The anatomy of a DQG certificate for singlet diaminocarbene (H₂NCNH₂), (12e, 11o)

The model geometry, chosen for the singlet, is planar C2v, with these bond lengths in Å: each C–N 1.34; N1–H1, N2–H3 1.02; N1–H2, N2–H4 1.01. Angles: N2–C–N1 113°, H1–N1–C 125°, H2–N1–C 119°. Dihedral: N2–C–N1–H1 0°. H is the Coulomb Hamiltonian of 12 electrons in the 11 natural orbitals of a ¹A₁ CASSCF/def2-SVP solution, with 6 inner orbitals (4 a₁, 2 b₂) kept full. This finite model is defined by its integrals in double precision, and its lower bounds say nothing about the continuum.

Orbitals (C2v labels; main atomic weights):
1 (b₁): π(C–N); N 2p 72%, C 2p 28%
2 (a₁): σ(C–N); C 2p 33%, N 2p 32%, N 2s 20%
3 (b₂): σ(C–N, N–H); N 2s 30%, N 2p 28%, C 2p 25%
4 (a₁): σ(N1–H2, N2–H4); N 2p 52%, H2/H4 1s 33%
5 (a₂): nonbonding π; N 2p 99%
6 (b₂): σ(C–N, N–H); N 2p 61%, H2/H4 1s 24%
7 (b₁): π*(C–N); C 2p 59%, N 2p 26%, non-valence 15%
8 (a₁): σ*(C–N); C 2s 24%, N 2s 24%, H2/H4 1s 17%
9 (b₂): σ*(N1–H2, N2–H4); H2/H4 1s 57%, N 2p 27%
10 (a₁): σ*(C–N, N–H); H2/H4 1s 41%, N 2p 31%
11 (b₂): σ*(C–N); C 2p 55%, N 2p 23%

The determinant Φ with occupations |22222200000⟩ lies at −148.9375 hartree. E is H's lowest singlet eigenvalue, in millihartree (mEh) from there, and −E will be called the correlation energy. Which spin and symmetry blocks of the D, Q and G conditions carry the lower bound, and which squares hold its slack?

Energy bounds are rounded outwards (lower ones down, upper ones up). The gaps and percentages that follow come from the printed numbers, except the channels' shares in Φ and Ψ, which are rounded to add up to 100%.

⟨H⟩ is linear in the one- and two-electron density matrices (the moments), so its minimum under conditions that every state obeys is a lower bound, here certified in interval arithmetic. The minimizing moments are called the optimum. With annihilators a, occupations n = a†a and their total N, ⟨B†B⟩ ≥ 0 for any linear combination B of monomials aa (D), a†a† (Q) or a†a (G). For aaa (T1) or a†aa (T2), the three-electron terms cancel in ⟨B†B + BB†⟩ ≥ 0. T2′ is ⟨B†B + CC†⟩ ≥ 0, where C is of type a†aa and B adds single annihilators to it. The moments are spin-invariant, and obey the sum rules ⟨X(N − 12)⟩ = ⟨XS_z⟩ = 0 for X = 1 or a†a. So the 12 electrons form 21 singlet and 45 triplet pairs, and the 10 holes 15 and 30. The singlet operators are P(p,q) = (a_p↑a_q↓ + a_q↑a_p↓)/√2, P(p,p) = a_p↑a_p↓ and C(p,q) = (a†_p↑a_q↑ + a†_p↓a_q↓)/√2, and the triplets are represented by R(p,q) = a_p↑a_q↑ and M(p,q) = a†_p↑a_q↓. Each condition thus splits into a singlet and a triplet channel, which are matrices with a row for each operator.

Full CI (15,472 ¹A₁ functions) gives a state Ψ with the leading weights |22222200000⟩ 0.947, |22220220000⟩ 0.0044, |22212100110⟩ 0.0039, |02222220000⟩ 0.0024, |22221110010⟩ 0.0023, |22121211000⟩ 0.0022 and occupations 1.986, 1.985, 1.983, 1.980, 1.980, 1.977, 0.033, 0.021, 0.020, 0.019, 0.016. Ψ proves E ≤ −124.145 and is numerically exact, so a lower bound's gap to that is its own slack. DQG gives E ≥ −138.45 in 0.8 s, a gap of 14.305 mEh, or 12% of the correlation energy.

The multipliers found write H − L = Σ w B†B, with L the bound and w ≥ 0 in mEh, up to the sum rules and the spin average. So in Φ the squares add up to −L = 138.45 mEh. These are the largest, with the leading terms of each normalized B (all such details are uncertified).
block | terms of B that annihilate Φ | its other terms | w | ⟨B†B⟩ in Φ | product
G singlet A₁ | 0.50 C(2,8) + 0.42 C(3,11) + 0.39 C(6,11) + … | 0.10 C(7,1) + 0.09 C(2,2) − 0.07 C(4,4) + 0.06 C(8,2) − 0.06 C(5,5) + … | 1490 | 0.026 | 38.7
G singlet B₂ | 0.29 C(9,10) + 0.27 C(5,7) + 0.27 C(4,6) + … | 0.07 C(7,5) − 0.04 C(9,4) − 0.04 C(10,6) + 0.04 C(8,3) + 0.03 C(11,2) + … | 2556 | 0.011 | 28.1
G singlet B₂ | 0.59 C(4,9) + 0.42 C(6,10) − 0.31 C(3,10) + … | −0.06 C(7,5) + 0.05 C(9,4) + 0.05 C(10,6) − 0.04 C(8,3) − 0.03 C(11,2) + … | 1042 | 0.012 | 12.5
G triplet A₁ | 0.47 M(2,8) + 0.41 M(3,11) + 0.38 M(4,10) + … | −0.06 M(8,2) − 0.05 M(7,1) − 0.04 M(10,4) − 0.04 M(11,6) − 0.04 M(11,3) + … | 775 | 0.012 | 9.30
That is 64% of the sum.

In Ψ they add up to the gap, and the bound would be exact if every B annihilated Ψ. These are the largest there.
block | terms of B that annihilate Φ | its other terms | w | ⟨B†B⟩ in Ψ | product
G singlet B₂ | 0.29 C(9,10) + 0.27 C(5,7) + 0.27 C(4,6) + … | 0.07 C(7,5) − 0.04 C(9,4) − 0.04 C(10,6) + 0.04 C(8,3) + 0.03 C(11,2) + … | 2556 | 0.00061 | 1.56
G singlet B₂ | 0.52 C(8,11) + 0.48 C(2,6) + 0.32 C(2,3) + … | 0.05 C(7,5) − 0.03 C(10,6) − 0.02 C(9,4) + 0.02 C(11,2) + 0.02 C(8,3) + … | 572 | 0.0010 | 0.572
G singlet A₁ | 0.50 C(2,8) + 0.42 C(3,11) + 0.39 C(6,11) + … | 0.10 C(7,1) + 0.09 C(2,2) − 0.07 C(4,4) + 0.06 C(8,2) − 0.06 C(5,5) + … | 1490 | 0.00039 | 0.581
G singlet A₁ | 0.44 C(4,10) + 0.42 C(6,9) − 0.35 C(3,9) + … | 0.17 C(4,4) − 0.17 C(2,2) + 0.05 C(9,6) + 0.04 C(10,4) + 0.04 C(8,4) + … | 1178 | 0.00047 | 0.554
That is 23% of the sum.

Each channel's share of those two sums, over all its squares before rounding, and the bound without it:
channel | rows | in Φ | in Ψ | E ≥ without it | factor on the gap
D singlet | 66 | 5% | 5% | −142.60 | ×1.29
D triplet | 55 | < 1% | < 1% | −138.45 | ×1.00
Q singlet | 66 | 8% | 6% | −145.6 | ×1.50
Q triplet | 55 | < 1% | 11% | −143.35 | ×1.34
G singlet | 121 | 71% | 61% | −1609 | ×104
G triplet | 121 | 16% | 17% | −158.8 | ×2.42

Without the G singlet, the optimum violates G, for example on orbitals 1 [π(C–N)], 2 [σ(C–N)], 3 [σ(C–N, N–H)] and 5 [nonbonding π]. Take B₁ = a†₃↓a₂↓ and B₂ = a†₁↑a₅↑.
rounded mean of | Ψ | optimum
B₁†B₁ = n₂↓(1−n₃↓) = n₂↓ − n₂↓n₃↓ | 0.008 | 0.171
B₂†B₂ = (1−n₁↑)n₅↑ = n₅↑ − n₁↑n₅↑ | 0.007 | 0.013
B₁†B₂ = a†₂↓a₃↓a†₁↑a₅↑ = −a†₁↑a†₂↓a₅↑a₃↓ | 0.001 | −0.222
In the last column the cross term's size exceeds the Cauchy–Schwarz limit √(0.171×0.013) = 0.047. For B = B₁ + B₂, ⟨B†B⟩ = 0.171 + 0.013 − 2×0.222 = −0.260, against 0.017 in Ψ.

Without the G triplet, the optimum violates G, for example on orbitals 4 [σ(N1–H2, N2–H4)], 6 [σ(C–N, N–H)], 9 [σ*(N1–H2, N2–H4)] and 10 [σ*(C–N, N–H)]. Take B₁ = a†₆↑a₄↓, B₂ = a†₄↑a₆↓ and B₃ = a†₉↑a₁₀↓.
rounded mean of | Ψ | optimum
B₁†B₁ = n₄↓(1−n₆↑) = n₄↓ − n₄↓n₆↑ | 0.0088 | 0.0045
B₂†B₂ = (1−n₄↑)n₆↓ = n₆↓ − n₄↑n₆↓ | 0.0072 | 0.0038
B₃†B₃ = (1−n₉↑)n₁₀↓ = n₁₀↓ − n₉↑n₁₀↓ | 0.0065 | 0.0028
B₁†B₂ = a†₄↓a₆↑a†₄↑a₆↓ = −a†₄↑a†₄↓a₆↓a₆↑ | −0.0026 | −0.0047
B₁†B₃ = a†₄↓a₆↑a†₉↑a₁₀↓ = a†₄↓a†₉↑a₁₀↓a₆↑ | −0.0006 | −0.0026
B₂†B₃ = a†₆↓a₄↑a†₉↑a₁₀↓ = a†₆↓a†₉↑a₁₀↓a₄↑ | −0.0015 | −0.0036
For B = B₁ + B₂ + B₃, the last column gives ⟨B†B⟩ = 0.0045 + 0.0038 + 0.0028 − 2×0.0047 − 2×0.0026 − 2×0.0036 = −0.0107, against 0.0131 in Ψ.

Without the Q singlet, the optimum violates Q, for example on orbitals 1 [π(C–N)], 5 [nonbonding π] and 7 [π*(C–N)]. Take B₁ = a†₇↑a†₇↓, B₂ = a†₅↑a†₅↓ and B₃ = a†₁↑a†₁↓.
rounded mean of | Ψ | optimum
B₁†B₁ = (1−n₇↑)(1−n₇↓) = 1 − n₇↑ − n₇↓ + n₇↑n₇↓ | 0.975 | 0.973
B₂†B₂ = (1−n₅↑)(1−n₅↓) = 1 − n₅↑ − n₅↓ + n₅↑n₅↓ | 0.005 | 0.007
B₃†B₃ = (1−n₁↑)(1−n₁↓) = 1 − n₁↑ − n₁↓ + n₁↑n₁↓ | 0.003 | 0.005
B₁†B₂ = a₇↓a₇↑a†₅↑a†₅↓ = a†₅↑a†₅↓a₇↓a₇↑ | −0.067 | −0.089
B₁†B₃ = a₇↓a₇↑a†₁↑a†₁↓ = a†₁↑a†₁↓a₇↓a₇↑ | −0.050 | −0.079
B₂†B₃ = a₅↓a₅↑a†₁↑a†₁↓ = a†₁↑a†₁↓a₅↓a₅↑ | 0.004 | −0.006
For B = B₁ + 4B₂ + 4B₃, the last column gives ⟨B†B⟩ = 0.973 + 16×0.007 + 16×0.005 − 8×0.089 − 8×0.079 − 32×0.006 = −0.371, against 0.295 in Ψ.

Without the Q triplet, the optimum violates Q, for example on orbitals 1 [π(C–N)] and 7 [π*(C–N)]. For B = a†₁↑a†₇↑, B†B = (1−n₁↑)(1−n₇↑) = 1 − n₁↑ − n₇↑ + n₁↑n₇↑ has the mean 0.0007 in Ψ, but −0.0005 in that optimum.

Without the D singlet, the optimum violates D, for example on orbitals 1 [π(C–N)], 5 [nonbonding π] and 7 [π*(C–N)]. Take B₁ = a₁↓a₁↑, B₂ = a₅↓a₅↑ and B₃ = a₇↓a₇↑.
rounded mean of | Ψ | optimum
B₁†B₁ = n₁↑n₁↓ | 0.989 | 0.988
B₂†B₂ = n₅↑n₅↓ | 0.985 | 0.983
B₃†B₃ = n₇↑n₇↓ | 0.008 | 0.005
B₁†B₂ = a†₁↑a†₁↓a₅↓a₅↑ | 0.004 | 0.006
B₁†B₃ = a†₁↑a†₁↓a₇↓a₇↑ | −0.050 | −0.076
B₂†B₃ = a†₅↑a†₅↓a₇↓a₇↑ | −0.067 | −0.084
For B = B₁ + B₂ + 9B₃, the last column gives ⟨B†B⟩ = 0.988 + 0.983 + 81×0.005 + 2×0.006 − 18×0.076 − 18×0.084 = −0.492, against 0.524 in Ψ.

Dropping a single symmetry block of G gives these lower bounds, and factors on the gap.
symmetry | rows | singlet | triplet
A₁ | 37 | −500 (×26.3) | −151.4 (×1.91)
A₂ | 24 | −144.5 (×1.42) | −138.61 (×1.01)
B₁ | 24 | −144.8 (×1.44) | −138.63 (×1.01)
B₂ | 36 | −1304 (×82.5) | −151.4 (×1.91)

Adding three-index channels to DQG, one at a time:
added | rows | E ≥ | gap closed | seconds
T1 doublet | 440 | −130.17 | 58% | 1.8
T1 quartet | 165 | −135.67 | 19% | 0.9
T2′ doublet | 1342 | −124.535 | 97% | 15
T2′ quartet | 605 | −129.83 | 60% | 2.5
all four | 2552 | −124.535 | 97% | 20